Conditions for an energy difference from 2-RDM bounds: 8 electrons in 6 orbitals of isodiazene with its N1–H4 bond stretched to 2.05 Å

Isodiazene (H₂N₂, SMILES [NH2+]=[N-], with its heavy atoms numbered from the left), with its N1–H4 bond stretched from 1.06 to 2.05 Å. It lies in the xy plane. Bond lengths in Å: N1–N2 1.19; N1–H3 1.06. We keep 8 electrons in 6 delocalized RHF/6-31G orbitals, named by their main parts, and freeze the other 8. Filled in the mean field: 1 = sp(N2), 2 = σ(H3–N1–H4) − sp(N2) − [p(N2) − s(H4)], 3 = πz(N1–N2), 4 = σ(H3–N1–H4) + [p(N2) − s(H4)]. Empty: 5 = σ*(N2–N1–H4), 6 = πz*(N1–N2).

H = Σ h_pq E_pq + ½ Σ (pq|rs)(E_pq E_rs − δ_qr E_ps), where E_pq = a_p†a_q + b_p†b_q, and a and b annihilate up and down electrons. Our bounds are for this finite model, defined by these rounded integrals, with h_pq = h_qp, (pq|rs) = (qp|rs) = (rs|pq) and all others zero. Repulsion integrals under 10 were replaced by their mean field. All energies are in millihartree.
h11 = −3798, h22 = −3579, h33 = −3585, h44 = −2810, h55 = −2710, h66 = −3474, h12 = 70, h14 = 97, h15 = −4, h24 = 362, h25 = 156, h36 = 191, h45 = 670
(11|11) = 682, (11|22) = 433, (11|33) = 429, (11|44) = 402, (11|55) = 356, (11|66) = 558, (22|22) = 499, (22|33) = 474, (22|44) = 370, (22|55) = 401, (22|66) = 478, (33|33) = 552, (33|44) = 349, (33|55) = 399, (33|66) = 533, (44|44) = 384, (44|55) = 383, (44|66) = 391, (55|55) = 458, (55|66) = 398, (66|66) = 610
(12|12) = 74, (13|13) = 31, (14|14) = 56, (15|15) = 42, (16|16) = 75, (23|23) = 21, (24|24) = 83, (25|25) = 79, (26|26) = 23, (35|35) = 12, (36|36) = 163, (45|45) = 147, (46|46) = 13, (56|56) = 14
(11|12) = −91, (11|14) = −58, (11|15) = 53, (11|24) = −119, (11|25) = 29, (11|36) = −133, (11|45) = −172, (22|12) = 11, (22|14) = 14, (22|15) = −31, (22|24) = −34, (22|25) = −55, (22|36) = 26, (22|45) = −96, (33|12) = 22, (33|15) = −20, (33|24) = −33, (33|25) = −68, (33|36) = 56, (33|45) = −94, (44|12) = −17, (44|14) = −12, (44|15) = 11, (44|24) = −38, (44|25) = 27, (44|36) = −38, (44|45) = −29, (55|12) = 18, (55|15) = −14, (55|25) = −24, (55|36) = 34, (55|45) = 14, (66|12) = −35, (66|14) = −24, (66|24) = −86, (66|25) = −18, (66|36) = −54, (66|45) = −142
(12|14) = −14, (12|24) = 55, (12|25) = −53, (12|36) = 72, (12|45) = 29, (13|16) = −44, (13|26) = 18, (14|15) = −44, (14|36) = 24, (14|45) = 24, (15|25) = 19, (15|36) = −38, (15|45) = −14, (16|23) = 17, (16|26) = −24, (23|56) = −10, (24|25) = −42, (24|36) = 73, (24|45) = 77, (25|36) = −78, (36|45) = 52, (46|56) = −10

Let Δ be the energy of the lowest triplet with 8 electrons less that of the lowest singlet with 8, which is a spin gap within these orbitals. The difference of two lower bounds only estimates Δ. A rigorous window takes each lower bound against the other state's upper bound, so its width is the sum of the two gaps. Which conditions narrow it? The variational 2-RDM (two-electron reduced density matrix) lower bound, or bootstrap, is a semidefinite program. Its unknowns are the one- and two-body moments (expectation values), and it minimizes ⟨H⟩ under conditions that the true state meets. The moments that it finds, the minimizer, need not be those of any state. They can be taken real, and averaged over spin rotations and the changes of orbitals' signs that leave H unchanged. For an open shell, averaging over rotations makes the program smaller but the bound weaker. We start with the sum rules ⟨N⟩ = 8, ⟨E_pq N⟩ = 8⟨E_pq⟩ and ⟨S²⟩ = 0 for the singlet, or ⟨N⟩ = 8, ⟨E_pq N⟩ = 8⟨E_pq⟩ and ⟨S²⟩ = 2 for the triplet, and with ⟨O†O⟩ ≥ 0 for every O that removes two electrons (the P condition), adds two (Q) or moves one (G). At each step we try further conditions, going on to larger ones, up to a limit, if none gains much. We shortlist them by their results, and from that list keep for both states the cheapest that narrows the window at least two thirds as much as the best. Where a cost differs between the states we give the larger.

For orbital 1, say, α1 = a1†a1, β1 = b1†b1, α1′ = 1 − α1, n1 = E11, m1 = 2 − n1, q1 = n1 − 1, S1 is its spin, and s1 and d1 project on single and double occupation. Numbers are computed in floating point unless they are called proved. Proved bounds are rounded outwards. Unproved energies and gains can be off by 1 in their last digit, as we round them so that they add up. Working uses the printed numbers, an expectation value given without working uses the unrounded moments, and a 0 may be a small number rounded.

The upper bounds come from trial states. Their main configurations are given as the number of electrons in each orbital, with their weights rounded down.
With 8 electrons, the lowest singlet eigenvector is at −16250.927, with 222200 81.3%, 222020 9.3%, 220202 2.1%, 211211 1.5%, 222110 0.97%, 221201 0.90%.
With 8 electrons, the lowest triplet eigenvector is at −16184.401, with 222110 89.2%, 221111 4.6%, 220112 2.8%, 211121 0.92%, 211211 0.86%, 212120 0.67%.
They put Δ at 66.526.

Step 1. P, Q and G leave gaps of 5.662 and 15.113. So the difference of the two lower bounds has an error of −9.451, and the window on Δ has width 20.775.

We look at the singlet. We show a few of the moments, rounded, in units of 10⁻⁴. We mostly pick ones that differ a lot from the trial state's, or that a test below depends on.
moment | meaning | trial state | minimizer
d6 | πz*(N1–N2) doubly occupied | 302 | 348
S3·S4 | spin correlation of πz(N1–N2) and orbital 4 | −7 | −48
S3·S5 | spin correlation of πz(N1–N2) and σ*(N2–N1–H4) | 9 | 60
S4·S6 | spin correlation of orbital 4 and πz*(N1–N2) | 6 | 51
S5·S6 | spin correlation of σ*(N2–N1–H4) and πz*(N1–N2) | −10 | −81
E63 | an electron from πz(N1–N2) to πz*(N1–N2) | −1499 | −1513
E63² | a pair from πz(N1–N2) to πz*(N1–N2) | −3111 | −3304
Against the trial state, the minimizer changes the terms of H that move no electrons by +9.64. Among the others, it saves most on moving an electron from πz(N1–N2) to πz*(N1–N2) (−4.16), then a pair from πz(N1–N2) to πz*(N1–N2) (−3.15), then two electrons from orbital 2 and πz(N1–N2) to σ*(N2–N1–H4) and πz*(N1–N2) (−2.05).

To find the numbered tests, we scan thousands of simple inequalities at the minimizer, and pick a few that it breaks, favouring short ones with a large estimated gain.

Erdahl's T2 condition is ⟨O†O + OO†⟩ ≥ 0 for any sum O of products of a creator followed by two annihilators. The three-body terms cancel.
(1) This tests the amplitude for moving an electron from orbital 4 to σ*(N2–N1–H4) with the T2 operators u = b6†a5a6, v = b3†a3a5 and w = b6†a4a6, writing (u,v) for ⟨u†v + vu†⟩.
(u,u) = ⟨α5α6β6′ + α5′α6′β6⟩ = ⟨β6 + α5α6 − α5β6 − α6β6⟩ = 598 + 148 − 202 − 348 = 196
(v,v) = ⟨α3β3′α5 + α3′β3α5′⟩ = ⟨α3′ − α3′β3′ − α3′α5 + β3′α5⟩ = 552 − 316 − 139 + 179 = 276
(w,w) = ⟨α4α6β6′ + α4′α6′β6⟩ = ⟨α6 − α4′α6 + α4′β6 − α6β6⟩ = 598 − 87 + 121 − 348 = 284
(u,v) = ⟨a3†b6†b3a6⟩ = 236
(u,w) = ⟨a5†a4α6 − a5†a4β6⟩ = −6 − 73 = −79
(v,w) = 0
For O = 8u − 7v + 2w, (O,O) = 64(196) + 49(276) + 4(284) − 112(236) + 32(−79) − 28(0) = −1756, which is impossible. The trial state gives 823. Mixing in 1756/2579 ≈ 68% of the trial state would repair it, so alone it can close at most that much of the gap.

We look at the triplet. The unit is now 10⁻³.
moment | meaning | trial state | minimizer
q5 | excess electrons in σ*(N2–N1–H4) | 18 | −238
s5 | σ*(N2–N1–H4) singly occupied | 982 | 699
m3n6 | holes in πz(N1–N2) times electrons in πz*(N1–N2) | 182 | 284
S4·S6 | spin correlation of orbital 4 and πz*(N1–N2) | 2 | 64
E54² | a pair from orbital 4 to σ*(N2–N1–H4) | 0 | −120
Against the trial state, the minimizer changes the terms of H that move no electrons by +24.23. Among the others, it saves most on moving a pair from orbital 4 to σ*(N2–N1–H4) (−17.66), then two electrons from orbital 2 and πz(N1–N2) to σ*(N2–N1–H4) and πz*(N1–N2) (−10.44), then two electrons from πz(N1–N2) and orbital 4 to σ*(N2–N1–H4) and πz*(N1–N2) (−5.87).

(2) X = α6 + β6 − β3′ takes integer values, so X(X − 1) ≥ 0.
⟨½X(X − 1)⟩ = ⟨β3′ − β3′α6 − β3′β6 + α6β6⟩ = 80 − 62 − 80 + 37 = −25, which is impossible. The trial state gives 2.5.

(3) This tests the spins and occupations of πz(N1–N2), orbital 4 and πz*(N1–N2) with the T2 operators u = a4†a3a6, v = b4†a3b6 and w = b4†b3a6.
(u,u) = ⟨α3α4′α6 + α3′α4α6′⟩ = ⟨α6 + α3′α4 − α3′α6 − α4α6⟩ = 153 + 27 − 80 − 101 = −1, which is already impossible
(v,v) = ⟨α3β4′β6 + α3′β4β6′⟩ = ⟨β6 + α3′β4 − α3′β6 − β4β6⟩ = 153 + 42 − 62 − 101 = 32
(w,w) = ⟨β3β4′α6 + β3′β4α6′⟩ = ⟨α6 + β3′β4 − β3′α6 − β4α6⟩ = 153 + 27 − 62 − 59 = 59
(u,v) = ⟨a4†b6†b4a6⟩ = −43
(u,w) = ⟨a3†b4†b3a4⟩ = −15
(v,w) = ⟨−a3†b6†b3a6⟩ = −18
For O = 3u + 2v + w, (O,O) = 9(−1) + 4(32) + 59 + 12(−43) + 6(−15) + 4(−18) = −500, which is impossible. The trial state gives 41.

T2′ extends T2 by letting each of its two squares add its own single annihilators, on any of the same orbitals, to O. Braces limit O to some orbitals. Three sets in braces give the orbitals for each of O's three factors. We can ask that a few orbitals have a positive reduced density matrix, with only the electron numbers and spins that the other orbitals can complete. Its higher moments are new unknowns, shared with any other condition on those orbitals.
A condition's cost is its number of Lagrange multipliers: one for an equation or inequality, and r(r + 1)/2 for each spin block with r rows, which makes 2034 for P, Q and G. Its gain is the rise in the bound when we add it and solve again.
To search for good orbitals for a type of condition, we estimate the gains of many choices for one state, solve with up to three of the most promising, and list the best for that state. Other candidates may just take the orbitals of a numbered test. In all we solve with 13 conditions, and list 8.
condition | cost | singlet's gain | triplet's gain | error | width
(1) alone | 1 | 0.162 | 0.000 | −9.613 | 20.613
(1) with any coefficients | 6 | 0.173 | 0.000 | −9.624 | 20.602
(2) for every choice of orbitals | 30 | 0.000 | 2.207 | −7.244 | 18.568
T2 on {1,2} | 39 | 0.000 | 0.021 | −9.430 | 20.754
density matrix of {3,5,6} | 91 | 0.495 | 8.837 | −1.109 | 11.443
(3) for every choice of orbitals | 120 | 0.000 | 2.783 | −6.668 | 17.992
T2′ on {4,5}†{3,6}{3,6} | 139 | 0.092 | 3.466 | −6.077 | 17.217
density matrices of {3,4,5}, {3,4,6} and {3,5,6} | 273 | 0.920 | 10.613 | +0.242 | 9.242
We keep the density matrix of {3,5,6}, and the gaps become 5.167 and 6.276.

Step 2. The triplet has the larger gap. The unit is now 10⁻⁴.
moment | meaning | trial state | minimizer
q5 | excess electrons in σ*(N2–N1–H4) | 176 | −300
m1n6 | holes in sp(N2) times electrons in πz*(N1–N2) | 99 | 188
m3n6 | holes in πz(N1–N2) times electrons in πz*(N1–N2) | 1819 | 1964
S4·S6 | spin correlation of orbital 4 and πz*(N1–N2) | 19 | 288
E52E63 | electrons from orbital 2 to σ*(N2–N1–H4) and from πz(N1–N2) to πz*(N1–N2) | 1230 | 1601

T1 is like T2, but for products of three annihilators. The negative eigenvalues of the whole T1 matrix, over spin orbitals, add up to −1164 in those units, with most weight on products of the orbitals 346 (29%), 356 (12%), 355 (10%) and 255 (7%). Those of T2 add up to −3767, led by 4†36 (10%), 6†46 (8%), 3†34 (7%) and 3†35 (6%).

(4) X = α6 + β6 − β1′ − α3′ takes integer values, so X(X − 1) ≥ 0.
⟨½X(X − 1)⟩ = ⟨β1′ + α3′ + β1′α3′ − β1′α6 − β1′β6 − α3′α6 − α3′β6 + α6β6⟩ = 54 + 649 + 9 − 45 − 49 − 649 − 333 + 348 = −16, which is impossible. The trial state gives 11.6.

(5) This tests the spins and occupations of πz(N1–N2), orbital 4 and πz*(N1–N2) with the T2 operators u = a4†a3a6, v = b4†a3b6 and w = b4†b3a6.
(u,u) = ⟨α3α4′α6 + α3′α4α6′⟩ = ⟨α6 + α3′α4 − α3′α6 − α4α6⟩ = 911 + 372 − 649 − 622 = 12
(v,v) = ⟨α3β4′β6 + α3′β4β6′⟩ = ⟨β6 + α3′β4 − α3′β6 − β4β6⟩ = 911 + 387 − 333 − 622 = 343
(w,w) = ⟨β3β4′α6 + β3′β4α6′⟩ = ⟨α6 + β3′β4 − β3′α6 − β4α6⟩ = 911 + 372 − 333 − 430 = 520
(u,v) = ⟨a4†b6†b4a6⟩ = −192
(u,w) = ⟨a3†b4†b3a4⟩ = −16
(v,w) = ⟨−a3†b6†b3a6⟩ = −316
For O = 2u + v + w, (O,O) = 4(12) + 343 + 520 + 4(−192) + 4(−16) + 2(−316) = −553, which is impossible. The trial state gives 84.

We solve with 14 conditions, and list 8.
condition | cost | singlet's gain | triplet's gain | error | width
(5) alone | 1 | 0.000 | 0.400 | −0.709 | 11.043
(5) with any coefficients | 6 | 0.000 | 0.531 | −0.578 | 10.912
T2 on {1,2} | 39 | 0.000 | 0.000 | −1.109 | 11.443
T2′ on {4,5} | 81 | 0.001 | 0.000 | −1.110 | 11.442
density matrix of {1,3,6} | 91 | 0.039 | 0.111 | −1.037 | 11.293
density matrix of {4,5,6} | 91 | 0.320 | 0.966 | −0.463 | 10.157
T2′ on {4,5}†{3,6}{3,6} | 139 | 0.000 | 1.042 | −0.067 | 10.401
density matrices of {2,4,5}, {3,4,6} and {4,5,6} | 273 | 0.663 | 2.248 | +0.476 | 8.532
We keep the density matrices of {2,4,5}, {3,4,6} and {4,5,6}, and the gaps become 4.504 and 4.028.

Step 3. The singlet has the larger gap.
moment | meaning | trial state | minimizer
m3 | holes in πz(N1–N2) | 969 | 1061
n6 | electrons in πz*(N1–N2) | 1039 | 1152
S5·S6 | spin correlation of σ*(N2–N1–H4) and πz*(N1–N2) | −10 | −29
E52E63 | electrons from orbital 2 to σ*(N2–N1–H4) and from πz(N1–N2) to πz*(N1–N2) | 2222 | 2385
E63E54 | electrons from πz(N1–N2) to πz*(N1–N2) and from orbital 4 to σ*(N2–N1–H4) | −1527 | −1818

We solve with 31 conditions, and list 11. From a long list like this one we also drop some at random, but never the best of all for that state.
condition | cost | singlet's gain | triplet's gain | error | width
T2 on {1,2} | 39 | 0.000 | 0.000 | +0.476 | 8.532
density matrix of {1,2,4} | 91 | 0.042 | 0.080 | +0.514 | 8.410
T1 on {1,2,4,5} | 220 | 0.053 | 0.183 | +0.606 | 8.296
T2′ on {4,5}†{3,4}{4,6} | 274 | 0.008 | 0.035 | +0.503 | 8.489
T2′ on {1,2,4,5}†{6}{3,6} | 310 | 0.000 | 0.136 | +0.612 | 8.396
density matrix of {3,4,5,6} | 507 | 0.801 | 0.666 | +0.341 | 7.065
T1 on {2,3,4,5,6} | 875 | 0.200 | 0.322 | +0.598 | 8.010
density matrices of {1,2,4,5} and {3,4,5,6} | 1014 | 1.334 | 2.193 | +1.335 | 5.005
T2 on {2,3,4,5,6}†{4,5}{1,2,5} | 1865 | 0.316 | 0.086 | +0.246 | 8.130
all of T1 | 2695 | 0.868 | 1.034 | +0.642 | 6.630
T2′ on {2,3,4,5,6}†{3,4,5}{3,5,6} | 3705 | 0.828 | 0.417 | +0.065 | 7.287
We keep the density matrices of {1,2,4,5} and {3,4,5,6}, and the gaps become 3.170 and 1.835. The window is narrower, but the two errors cancel less well than before.

Step 4. The singlet has the larger gap.
moment | meaning | trial state | minimizer
m3 | holes in πz(N1–N2) | 969 | 1037
n6 | electrons in πz*(N1–N2) | 1039 | 1108
m3n6 | holes in πz(N1–N2) times electrons in πz*(N1–N2) | 1499 | 1622
E63² | a pair from πz(N1–N2) to πz*(N1–N2) | −3111 | −3253
E52E63 | electrons from orbital 2 to σ*(N2–N1–H4) and from πz(N1–N2) to πz*(N1–N2) | 2222 | 2358

We solve with 12 conditions, and list 7.
condition | cost | singlet's gain | triplet's gain | error | width
density matrices of {1,2,3}, {1,2,6}, {1,3,4} and {1,3,6} | 364 | 0.035 | 0.109 | +1.409 | 4.861
density matrix of {1,3,5,6} | 507 | 0.202 | 0.281 | +1.414 | 4.522
T2′ on {1,2,6} | 606 | 0.001 | 0.000 | +1.334 | 5.004
T2′ on {1,2,3}†{1,3,6}{2,3,6} | 1446 | 0.021 | 0.048 | +1.362 | 4.936
all of T1 | 2695 | 0.375 | 0.200 | +1.160 | 4.430
T2′ on {2,3,4,5,6} | 10455 | 0.789 | 0.319 | +0.865 | 3.897
T2 on {1,2,3,4,5,6}†{1,3,5,6}{1,3,4,5,6} | 12270 | 0.906 | 0.444 | +0.873 | 3.655
We keep T2′ on {2,3,4,5,6}, and the gaps become 2.381 and 1.516.

Step 5. The singlet has the larger gap.
moment | meaning | trial state | minimizer
m3 | holes in πz(N1–N2) | 969 | 1018
n6 | electrons in πz*(N1–N2) | 1039 | 1098
m3n6 | holes in πz(N1–N2) times electrons in πz*(N1–N2) | 1499 | 1594
E63² | a pair from πz(N1–N2) to πz*(N1–N2) | −3111 | −3204
E52E63 | electrons from orbital 2 to σ*(N2–N1–H4) and from πz(N1–N2) to πz*(N1–N2) | 2222 | 2305

We solve with 6 conditions, and list 5.
condition | cost | singlet's gain | triplet's gain | error | width
density matrices of {1,2,3}, {1,2,6}, {1,3,4} and {1,3,5} | 364 | 0.008 | 0.103 | +0.960 | 3.786
density matrix of {1,2,3,6} | 507 | 0.130 | 0.282 | +1.017 | 3.485
all of T1 | 2695 | 0.100 | 0.093 | +0.858 | 3.704
T2′ on {1,2,3,4,6} | 10455 | 0.033 | 0.153 | +0.985 | 3.711
T2′ on {1,2,3,4,5,6}†{1,2,3}{1,2,3,5,6} | 11076 | 0.238 | 0.386 | +1.013 | 3.273
We keep T2′ on {1,2,3,4,5,6}†{1,2,3}{1,2,3,5,6}, and the gaps become 2.143 and 1.130. The window is narrower, but the two errors cancel less well than before.

In one more step we find no promising test that differs much from the earlier ones. We solve with 5 conditions, but the one that we would keep narrows the window by only 6%. We stop without it.

For comparison, P, Q and G would leave 4.220 and 4.148 with all of T1 at a cost of 2695, or 0.870 and 4.700 with all of T2′ at a cost of 30201.

For the member of the multiplet with Sz = S, which S₊ annihilates, instead of the average over rotations, P, Q and G alone would cost 5772 and leave an energy gap of 1.392 for the triplet.

For the conditions that we kept, the Lagrange multipliers write H as a constant plus terms with nonnegative expectation values (a sum-of-squares certificate, too long to print). Rounding them and the trial states, checking in exact arithmetic and rounding the result outwards proves −16253.070 ≤ E(singlet) ≤ −16250.927 and −16185.532 ≤ E(triplet) ≤ −16184.401.
So 65.395 ≤ Δ ≤ 68.669.